Limits on short-range order in an alloy on the stacked kagome lattice

The infinite stacked kagome lattice consists of the integer points (x, y, z) with x and y not both even, with metric R² = x² + xy + y² + z². A fraction θ of the sites hold solute atoms (n = 1), and the rest host atoms (n = 0). Each symmetry class of pairs has a mean P = ⟨nᵢnⱼ⟩ and a Warren–Cowley parameter α = (P − θ²)/(θ − θ²).

class | R² | example | pairs per site
1 | 1 | (1,0,0) to (0,1,0), Δz = 0 | 2
1′ | 1 | (1,0,0) to (1,0,1), Δz = ±1 | 1
2 | 2 | (0,1,0) to (1,0,1) | 4
3 | 3 | (−1,0,0) to (0,1,0) | 2

Bound α₃ from both sides, over all arrangements with (θ, α₁, α₁′, α₂) = (1/4, 0.2, −0.05, −0.3), (1/4, 0.8, 0.1, 0.1) or (1/2, 0, −0.4, 0.2).

An inequality that holds in every state of a small cluster can be averaged over all the cluster's symmetry images. That makes it a linear constraint on the moments (θ, P₁, P₁′, P₂, P₃) in any configuration, periodic or not. Below, a, b, c, … are the values on a cluster's sites, in order, and brackets give the classes of their pairs. Coexisting domains of periodic structures attain any weighted mean of their moments.

For (1/4, 0.2, −0.05, −0.3), P = (1 + 3α)/16.
Trivially P₁ ≥ 0, so α₁ ≥ −1/3. Let I be the pure host, with moments (0, 0, 0, 0, 0). Let II be solute atoms only where y ≡ 0 mod 2 (3-site cell, space group Cmmm), with moments (1/3, 0, 1/3, 0, 0). The mixture (1/4) I + (3/4) II attains it.
On the pair a (1,0,0), b (0,1,0) [in class 1], L₁ = ⟨b(1−a)⟩ = θ − P₁ ≥ 0.
P₁ = θ − L₁ ≤ 1/4, so α₁ ≤ 1. Let III be the pure solute, with moments (1, 1, 1, 1, 1). The mixture (3/4) I + (1/4) III attains it.

Now fix α₁ = 0.2, so that P₁ = 1/10.
Trivially P₁′ ≥ 0, so α₁′ ≥ −1/3. Let IV be solute atoms only at (1,0,−1), (0,1,0), (1,0,1), (0,1,2), (1,1,3), with periods (2,0,0), (0,2,0), (0,0,5) (15-site cell, space group C222), with moments (1/3, 0, 0, 1/6, 0). Let V be solute atoms only where z ≡ 0 mod 2 (6-site cell, space group P6/mmm), with moments (1/2, 1/2, 0, 0, 1/2). The mixture (7/20) I + (9/20) IV + (1/5) V attains it.
On (1,0,0), (1,0,1) [in class 1′], L₂ = ⟨b(1−a)⟩ = θ − P₁′ ≥ 0.
P₁′ = θ − L₂ ≤ 1/4, so α₁′ ≤ 1. The mixture (9/20) I + (9/20) II + (1/10) III attains it.

Now fix α₁′ = −0.05, so that P₁ = 1/10 and P₁′ = 17/320.
Trivially P₂ ≥ 0, so α₂ ≥ −1/3. Let VI be solute atoms only where y + 2z ≡ 1 mod 4 (6-site cell, space group Imma), with moments (1/3, 1/6, 0, 0, 0). The mixture (81/320) I + (51/320) II + (93/160) VI + (1/160) V attains it.
On the triangle a (1,0,0), b (0,1,0), c (1,1,1) [ab in class 1; ac, bc in 2], the integer N = a+b−c has ⟨N⟩ = θ and ⟨N²⟩ = 3θ + 2P₁ − 4P₂, so N(N−1) ≥ 0 gives L₃ = θ + P₁ − 2P₂ ≥ 0.
P₂ = (θ + P₁ − L₃)/2 ≤ 7/40, so α₂ ≤ 3/5. Let VII be solute atoms only where x + z ≡ 0 mod 2 (6-site cell, space group Cmmm), with moments (1/2, 1/6, 0, 1/3, 1/6). The mixture (159/320) I + (27/160) IV + (9/32) VII + (17/320) III attains it.

Now fix α₂ = −0.3, so that P₁ = 1/10, P₁′ = 17/320 and P₂ = 1/160.
Trivially P₃ ≥ 0, so α₃ ≥ −1/3. Let VIII be solute atoms only where 4x − y + 4z ≡ 0, 1, 5, 6 mod 12 (18-site cell, space group P2/c), with moments (1/3, 1/6, 1/9, 5/36, 0). The mixture (1/4) I + (9/2240) IV + (327/2240) II + (627/1120) VI + (9/224) VIII attains it.
On (−1,0,0), (0,1,0) [in class 3], L₄ = ⟨a(1−b)⟩ = θ − P₃ ≥ 0.
P₃ = θ − L₄ ≤ 1/4, so α₃ ≤ 1. Let IX be solute atoms only where 2x − 2y + 3z ≡ 0 mod 6 (18-site cell, space group P6/mmm), with moments (1/6, 0, 0, 0, 1/6). Let X be solute atoms only where x − y ≡ 0 mod 3 (9-site cell, space group P6/mmm), with moments (1/3, 0, 1/3, 0, 1/3). Let XI be solute atoms only where 2x − 2y + 3z ≡ 0, 1, 2 mod 6 (18-site cell, space group P6/mmm), with moments (1/2, 1/6, 0, 1/3, 1/2). The mixture (27/320) I + (87/160) IX + (51/320) X + (3/160) XI + (31/160) V attains it. These bounds on α₃ span 100% of a lone pair's range, −1/3 to 1.

For (1/4, 0.8, 0.1, 0.1), P = (1 + 3α)/16, so P₁ = 17/80, P₁′ = 13/160 and P₂ = 13/160.
On (1,0,0), (−1,1,0), (0,1,0) [ac, bc in 1; ab in 3], (a+b−c)(a+b−c−1) ≥ 0 gives L₅ = θ − 2P₁ + P₃ ≥ 0.
P₃ = 2P₁ + L₅ − θ ≥ 7/40, so α₃ ≥ 3/5. Let XII be host atoms only at (1,0,0), (0,1,0), (3,1,0), (4,1,0), (1,3,0), (1,4,0), with periods (0,0,1), (2,2,0), (−4,6,0) (15-site cell, space group Amm2), with moments (3/5, 13/30, 3/5, 13/30, 4/15). The mixture (2703/5600) I + (27/140) VIII + (141/560) V + (9/280) XII + (227/5600) III attains it.
P₃ = θ − L₄ ≤ 1/4, so α₃ ≤ 1. The mixture (87/160) I + (9/160) X + (9/160) XI + (9/32) V + (1/16) III attains it. These bounds on α₃ span 30% of a lone pair's range, −1/3 to 1. They rule out α₃ = 0.

For (1/2, 0, −0.4, 0.2), P = (1 + α)/4, so P₁ = 1/4, P₁′ = 3/20 and P₂ = 3/10.
On (1,−1,0), (−1,0,0), (0,1,0) [all pairs in class 3], (a+b+c−1)(a+b+c−2) ≥ 0 gives L₆ = 1 − 3θ + 3P₃ ≥ 0.
P₃ = (3θ + L₆ − 1)/3 ≥ 1/6, so α₃ ≥ −1/3. Let XIII be host atoms only where y + 2z ≡ 1 mod 4 (6-site cell, space group Imma), with moments (2/3, 1/2, 1/3, 1/3, 1/3). The mixture (7/1460) II + (327/1460) VIII + (723/1460) VII + (69/584) XII + (461/2920) XIII attains it.
P₃ = θ − L₄ ≤ 1/2, so α₃ ≤ 1. The mixture (1/20) I + (3/20) X + (3/5) XI + (1/10) V + (1/10) III attains it. These bounds on α₃ span 67% of a lone pair's range, −1 to 1.

The searches whose results were kept took 0.06 s, with candidate clusters and inequalities already listed.